Ising model on the rectangular lattice, with J₁, J₂, J₃, J₄ and h

The infinite rectangular lattice consists of the integer points (x, y), with metric R² = x² + 2y². Each site has a spin σ = ±1, and H = Σ J σᵢσⱼ − Σ h σᵢ, counting each pair once, with couplings labelled by symmetry class.

class | R² | example | pairs per site
1 | 1 | (0,0) to (1,0) | 1
2 | 2 | (0,0) to (0,1) | 1
3 | 3 | (0,0) to (1,1) | 2
4 | 4 | (0,0) to (2,0) | 1

Bound the ground-state energy per site, E₀, for (J₁, J₂, J₃, J₄, h) = (1, −1, 1, 1, 7), (4, 4, 3, 4, 17), (4, 1, 1, 1, 12), (3, 2, 1, −1, 12), (5, 2, 1, 1, 8), (8, −6, −3, 3, 2), (5, 3, 1, 5, 1), (−6, 1, 2, 1, 1) and (3, 1, −1, 1, 4).

With spatial averages M = ⟨σ⟩ and C = ⟨σᵢσⱼ⟩, the energy per site is E = J₁C₁ + J₂C₂ + 2J₃C₃ + J₄C₄ − hM. An inequality that holds in every state of a small cluster can be averaged over all the cluster's symmetry images. That makes it a linear constraint on these moments in any configuration, periodic or not. Below, a, b, c, … are the values on a cluster's sites, in order, and brackets give the classes of their pairs. Each step adds a constraint that the last optimum violates, and minimizes E again. The steps were picked from a wider search, with the final certificate known.

For (1, −1, 1, 1, 7), E = −7M + C₁ − C₂ + 2C₃ + C₄. Term by term, E ≥ −12 at the moments (M, C₁, C₂, C₃, C₄) = (1, −1, 1, −1, −1).
On the pair a (0,0), b (1,1) [in class 3], L₁ = ⟨(1−a)(1−b)⟩ = 1 − 2M + C₃ ≥ 0. It was −2 at the last optimum; now linear programming gives E ≥ −8 at (1, −1, 1, 1, −1).
On (0,0), (2,0) [in class 4], L₂ = ⟨(1−a)(1−b)⟩ = 1 − 2M + C₄ ≥ 0. It was −2; now E ≥ −6 at (1, −1, 1, 1, 1).
On (0,0), (1,0) [in class 1], L₃ = ⟨(1−a)(1−b)⟩ = 1 − 2M + C₁ ≥ 0. It was −2; now E ≥ −5 at (0, −1, 1, −1, −1).
On the triangle a (0,0), b (2,0), c (1,1) [ac, bc in class 3; ab in 4], ⟨(a+b+c)²⟩ = 3 + 4C₃ + 2C₄ ≥ 1, as the sum is odd, so L₄ = 1 + 2C₃ + C₄ ≥ 0. It was −2; now E ≥ −14/3 at (1/3, −1/3, 1, −1/3, −1/3).
The certificate is E + 14/3 = (5/3)L₁ + (5/6)L₂ + L₃ + (1/6)L₄ + (1 − C₂), in which no term is negative. From above, a search of periodic cells suggests σ = −1 only where x ≡ 0 mod 3 (3-site cell). Per cell 2 of 3, 0 of 3, 4 of 6 and 2 of 3 pairs are antiparallel, which matches the optimum, so E₀ = −14/3.
Relative to the ordering energy (a uniformly random configuration’s energy minus this one’s), 14/3, the gap went 157%, 71%, 29%, 7.1%, 0, and dropping one constraint reopens it to 71% (L₁), 29% (L₂), 29% (L₃) or 7.1% (L₄). For general couplings the multipliers are (2J₃ + h − 2J₁ − 2J₄)/3 on L₁, (4J₄ + h − 2J₁ − 4J₃)/6 on L₂, J₁ on L₃, (2J₁ + 4J₃ + 2J₄ − h)/6 on L₄ and −J₂ on (1 − C₂). Varying h alone, the proof holds for 2 ≤ h ≤ 8. Below 2 the structure is beaten by σ = −1 only where x ≡ 0 mod 2 (2-site cell), with moments (0, −1, 1, −1, 1). Above 8 it is beaten by σ = +1 everywhere, with moments (1, 1, 1, 1, 1).

For (4, 4, 3, 4, 17), E = −17M + 4C₁ + 4C₂ + 6C₃ + 4C₄. With L₁ to L₄, E ≥ −43/3 at (1/3, −1/3, −1, −1/3, −1/3).
On (0,0), (0,1) [in class 2], L₅ = ⟨(1−a)(1−b)⟩ = 1 − 2M + C₂ ≥ 0. It was −2/3; now E ≥ −12 at (0, −1, −1, 0, −1).
On (0,0), (1,0), (2,0) [ab, bc in 1; ac in 4], (a+b+c)² ≥ 1 gives L₆ = 1 + 2C₁ + C₄ ≥ 0. It was −2; now E ≥ −35/3 at (1/3, −1/3, −1/3, −1/3, −1/3).
On the rectangle a (0,0), b (1,0), c (0,1), d (1,1) [ab, cd in 1; ac, bd in 2; ad, bc in 3], ⟨(a+b+c+d−1)²⟩ = 5 − 8M + 4C₁ + 4C₂ + 4C₃ ≥ 1, so L₇ = 1 − 2M + C₁ + C₂ + C₃ ≥ 0. It was −2/3; now E ≥ −9 at (1/3, −1/3, 1/3, −1/3, −1/3).
The certificate is E + 9 = L₁ + (7/2)L₂ + (1/2)L₄ + 4L₇. Take σ = −1 only where x + 3y ≡ 0, 1 mod 6 (6-site cell). Per cell 2 of 6, 4 of 6, 8 of 12 and 4 of 6 pairs are antiparallel, and the moments are (1/3, 1/3, −1/3, −1/3, −1/3), so E₀ = −9.
Relative to the ordering energy, 9, the gap went 59%, 33%, 30%, 0, and dropping one constraint reopens it to 22% (L₁), 39% (L₂), 11% (L₄) or 30% (L₇). The simpler choice of σ = −1 only where x + 2y ≡ 0 mod 4 (4-site cell) has moments (1/2, 0, 0, 0, 0), so the certificate's nonzero term is L₄ = 1, and it lies (1/2)·1 = 1/2 above the lower bound.

For (4, 1, 1, 1, 12), E = −12M + 4C₁ + C₂ + 2C₃ + C₄. With L₁ to L₇, E ≥ −6 at (1/2, 0, 0, 0, 0).
The certificate is E + 6 = L₁ + L₂ + 3L₃ + L₇. Take σ = −1 only where x + 2y ≡ 0 mod 4 (4-site cell). Per cell 2 of 4, 2 of 4, 4 of 8 and 2 of 4 pairs are antiparallel, which matches the optimum, so E₀ = −6.
Relative to the ordering energy, 6, dropping one constraint reopens the gap to 33% (L₁), 17% (L₂), 100% (L₃) or 11% (L₇). For general couplings the multipliers are (4J₃ + h − 2J₁ − 2J₂ − 2J₄)/4 on L₁, J₄ on L₂, (2J₁ − 2J₂ − 4J₃ − 2J₄ + h)/4 on L₃, (2J₂ + h − 2J₁ − 4J₃ − 2J₄)/4 on L₅ and (2J₁ + 2J₂ + 4J₃ + 2J₄ − h)/4 on L₇. Varying J₃ alone, the proof holds for 0 ≤ J₃ ≤ 1. Below 0 the structure is beaten by σ = +1 everywhere, with moments (1, 1, 1, 1, 1).

For (3, 2, 1, −1, 12), E = −12M + 3C₁ + 2C₂ + 2C₃ − C₄. With L₁ to L₇, E ≥ −7 at (1/2, 0, 0, 0, 1).
The certificate is E + 7 = (3/2)L₁ + (5/2)L₃ + (3/2)L₅ + (1/2)L₇ + (1 − C₄). Take σ = −1 only where 2x + y ≡ 0 mod 4 (4-site cell). Per cell 2 of 4, 2 of 4, 4 of 8 and 0 of 4 pairs are antiparallel, which matches the optimum, so E₀ = −7.
Relative to the ordering energy, 7, dropping one constraint reopens the gap to 43% (L₁), 71% (L₃), 43% (L₅) or 14% (L₇). As C₃ = (1/2)L₁ − (1/2)L₃ − (1/2)L₅ + (1/2)L₇, any configuration within ε of E₀ has −(1/3)ε ≤ C₃ ≤ ε.

For (5, 2, 1, 1, 8), E = −8M + 5C₁ + 2C₂ + 2C₃ + C₄. With L₁ to L₇, E ≥ −14/3 at (1/3, −1/3, −1/3, 1/3, −1/3).
The certificate is E + 14/3 = (1/3)L₂ + (5/3)L₃ + (2/3)L₆ + 2L₇. Take σ = −1 only where x − y ≡ 0 mod 3 (3-site cell). Per cell 2 of 3, 2 of 3, 2 of 6 and 2 of 3 pairs are antiparallel, which matches the optimum, so E₀ = −14/3.
Relative to the ordering energy, 14/3, dropping one constraint reopens the gap to 7.1% (L₂), 71% (L₃), 29% (L₆) or 71% (L₇). The simpler choice of σ = −1 only where x + y ≡ 0 mod 2 (2-site cell) has moments (0, −1, −1, 1, 1), so the certificate's nonzero term is L₂ = 2, and it lies (1/3)·2 = 2/3 above the lower bound.

For (8, −6, −3, 3, 2), E = −2M + 8C₁ − 6C₂ − 6C₃ + 3C₄. With L₁ to L₇, E ≥ −17 at (0, −1, 1, 1, 1).
On (0,0), (1,0), (0,1) [ab in 1; ac in 2; bc in 3], (a+b−c)² ≥ 1 gives L₈ = 1 + C₁ − C₂ − C₃ ≥ 0. It was −2; now E ≥ −9 at (0, 0, 1, 0, −1).
The certificate is E + 9 = L₂ + L₆ + 6L₈ + (1 + C₄). Take σ = −1 only where x ≡ 0, 1 mod 4 (4-site cell). Per cell 2 of 4, 0 of 4, 4 of 8 and 4 of 4 pairs are antiparallel, which matches the optimum, so E₀ = −9.
Relative to the ordering energy, 9, the gap went 89%, 0, and dropping one constraint reopens it to 11% (L₂), 22% (L₆) or 89% (L₈). For general couplings the multipliers are h/2 on L₂, (J₁ + 2J₃)/2 on L₆, −2J₃ on L₈, 2J₃ − J₂ on (1 − C₂) and (2J₄ − J₁ − 2J₃ − h)/2 on (1 + C₄). Varying J₃ alone, the proof holds for −3 ≤ J₃ ≤ −2. Above −2 the structure is beaten by σ = −1 only where x ≡ 0 mod 3 (3-site cell), with moments (1/3, −1/3, 1, −1/3, −1/3).

For (5, 3, 1, 5, 1), E = −M + 5C₁ + 3C₂ + 2C₃ + 5C₄. With L₁ to L₈, E ≥ −8 at (0, 0, −1, 0, −1).
The certificate is E + 8 = (3/4)L₄ + (9/4)L₆ + (1/2)L₇ + (5/2)(1 + C₂) + 2(1 + C₄). Take σ = −1 only where x + 2y ≡ 0, 1 mod 4 (4-site cell). Per cell 2 of 4, 4 of 4, 4 of 8 and 4 of 4 pairs are antiparallel, which matches the optimum, so E₀ = −8.
Relative to the ordering energy, 8, dropping one constraint reopens the gap to 19% (L₄) or 56% (L₆). Dropping just L₇ costs nothing. As C₁ = (1/2)L₆ − (1/2)(1 + C₄), any configuration within ε of E₀ has −(1/4)ε ≤ C₁ ≤ (2/9)ε.

For (−6, 1, 2, 1, 1), E = −M − 6C₁ + C₂ + 4C₃ + C₄. With L₁ to L₈, E ≥ −10 at (0, 1, −1, −1, 1).
The certificate is E + 10 = (1/2)L₁ + L₄ + 6(1 − C₁) + (1 + C₂) + (3/2)(1 + C₃). Take σ = −1 only where y ≡ 0 mod 2 (2-site cell). Per cell 0 of 2, 2 of 2, 4 of 4 and 0 of 2 pairs are antiparallel, which matches the optimum, so E₀ = −10.
Relative to the ordering energy, 10, dropping one constraint reopens the gap to 20% (L₄). Dropping just L₁ costs nothing. The simpler choice of σ = +1 everywhere has moments (1, 1, 1, 1, 1), so the certificate's nonzero terms are L₄ = 4, 1 + C₂ = 2 and 1 + C₃ = 2, and it lies 4 + 2 + (3/2)·2 = 9 above the lower bound.

For (3, 1, −1, 1, 4), E = −4M + 3C₁ + C₂ − 2C₃ + C₄. With L₁ to L₈, E ≥ −5 at (1/3, −1/3, −1/3, 1, −1/3).
The certificate is E + 5 = L₃ + L₅ + L₆ + 2(1 − C₃). Take σ = −1 only where x + y ≡ 0 mod 2 (2-site cell). Per cell 2 of 2, 2 of 2, 0 of 4 and 0 of 2 pairs are antiparallel, and the moments are (0, −1, −1, 1, 1), so E₀ = −5.
Relative to the ordering energy, 5, dropping one constraint reopens the gap to 13% (L₅) or 40% (L₆). Dropping just L₃ costs nothing. The simpler choice of σ = +1 everywhere has moments (1, 1, 1, 1, 1), so the certificate's nonzero term is L₆ = 4, and it lies 4 above the lower bound.

The searches whose results were kept took 0.5 s.